Young-diagram inequalities for an SU(4) strip with three sites, two triangles and two squares per cell

For each n ∈ ℤ, the sites aₙ, bₙ and cₙ have four states (colours), P swaps two sites, and

H = Σₙ [P(aₙ, bₙ) + P(aₙ, aₙ₊₁) + P(bₙ, bₙ₊₁) + P(aₙ, bₙ₊₁) + P(bₙ, cₙ₊₁) + P(cₙ, aₙ₊₂) + P(cₙ, cₙ₊₁)].

Bound the ground-state energy per cell, e, in exact rationals.

Bounds are rounded outwards (lower ones down, upper ones up). The gap and percentages come from the printed bounds.

Averaged over n, let x = ⟨P(aₙ, bₙ)⟩, y = ⟨P(aₙ, aₙ₊₁) + P(bₙ, bₙ₊₁)⟩/2, z = ⟨P(aₙ, bₙ₊₁)⟩, u = ⟨P(bₙ, cₙ₊₁) + P(cₙ, aₙ₊₂)⟩/2 and v = ⟨P(cₙ, cₙ₊₁)⟩, so that e = x + 2y + z + 2u + v. A block here is two groups of sites, with one coupling inside each and one between them. The sum P(A) of all swaps in a group equals Σ(column − row) over the boxes of its Young diagram, which has at most four rows and is written by row lengths. The swaps across are P(A; B) = P(A ∪ B) − P(A) − P(B), and α⊗β → γ gives the diagrams of A, B and A ∪ B. A block's lowest level, averaged over its images under the lattice's symmetries, is a linear inequality on the means, and a linear program combines these.

Single bonds give x ≥ −1, y ≥ −1, z ≥ −1, u ≥ −1 and v ≥ −1, so e ≥ −1 − 2 − 1 − 2 − 1 = −7. Such blocks of three or four gain nothing in x, y, z, u and v alone.

Blocks of five sites:
- P(a₁, b₁, a₂, b₃; b₂) is least for [211]⊗[1] → [2111], at −5 + 2 = −3, so x + 2y + z ≥ −3 (the last optimum had −4).
- P(a₁, b₁, a₂, c₃; b₂) is least for [211]⊗[1] → [2111], at −5 + 2 = −3, so x + y + z + u ≥ −3 (was −4).
- P(b₁, a₂, b₃, c₃; b₂) is least for [211]⊗[1] → [2111], at −5 + 2 = −3, so x + 2y + u ≥ −3 (was −4).
- P(a₁, b₁, b₃, c₃; b₂) is least for [211]⊗[1] → [2111], at −5 + 2 = −3, so 2y + z + u ≥ −3 (was −4).
- P(b₁, c₁, c₃, a₄; c₂) is least for [211]⊗[1] → [2111], at −5 + 2 = −3, so u + v ≥ −3/2 (was −2).
Then e = (1/4)(x + 2y + z) + (1/2)(x + y + z + u) + (1/4)(x + 2y + u) + (1/4)(2y + z + u) + (u + v) ≥ −3/4 − 3/2 − 3/4 − 3/4 − 3/2 = −21/4 = −5.25. An optimal point is x = −3/4, y = −3/4, z = −3/4, u = −3/4, v = −3/4.

Blocks of six sites:
- P(a₁, b₁, a₂, b₃, c₃; b₂) is least for [221]⊗[1] → [2211], at −5 + 2 = −3, tied with [311]⊗[1] → [3111], so x + 2y + z + u ≥ −3 (was −15/4).
Then e = (x + 2y + z + u) + (u + v) ≥ −3 − 3/2 = −9/2 = −4.5. An optimal point is x = −1/2, y = −1, z = 0, u = −1/2, v = −1.

All two-group blocks of up to six among nine consecutive sites (ordered a₁, b₁, c₁, a₂, …), with 16 unknowns, give e ≥ −4.4825 from 14 inequalities, a separate certificate that is not printed.

From above, take products of antisymmetrized blocks. A swap is −1 inside one, and between blocks its mean is the chance of equal colours. Periods of 1, 2, 3 and 4 cells were searched.
- Single sites, repeated every two cells: give colour 1 to a₁, c₂, colour 2 to b₁, c₁, colour 3 to a₂ and colour 4 to b₂. Then x = 0, y = 0, z = 0, u = 0 and v = 0, so e ≤ 0.
- Pairs, repeated every two cells: antisymmetrize a₁b₂ in colours {1, 2} and a₂b₃ in colours {3, 4}; give colour 1 to c₂ and colour 3 to c₁. Then x = 0, y = 0, z = −1, u = 0 and v = 0, so e ≤ −1.
- Up to four sites, repeated every four cells: antisymmetrize a₁b₁a₂b₂ in a singlet, c₁c₂ in colours {1, 2}, a₃b₃a₄b₄ in a singlet and c₃c₄ in colours {3, 4}. Then x = −1, y = (−4×1 + 4×1/4)/8 = −3/8, z = (−2×1 + 2×1/4)/4 = −3/8, u = 1/4 and v = (−2×1 + 2×0)/4 = −1/2, so e ≤ −17/8 = −2.125.

Numerically, weighted clusters of 8 sites certify e ≥ −5.413 (0.5 s for the best cluster tried), and a matrix-product state of bond dimension 32 certifies e ≤ −2.670 (20 s). The gap between the rational bounds −4.4825 (from all two-group blocks) and −17/8 is 2.36, about 53% of the best upper bound's depth below the infinite-temperature energy of 1.75.

The matrix-product state has x = −0.907, y = −0.350, z = −0.402, u = −0.037 and v = −0.586 (uncertified).

With coupling J on the v bonds, e = x + 2y + z + 2u + Jv. Leaving out the uncoupled pairs, the inequalities above give:

J | optimal x, y, z, u, v | e ≥
0 to 1 | −1, −1/2, 0, −1, −1/2 | −4 − (1/2)J
1 to 4 | −1/2, −1, 0, −1/2, −1 | −7/2 − J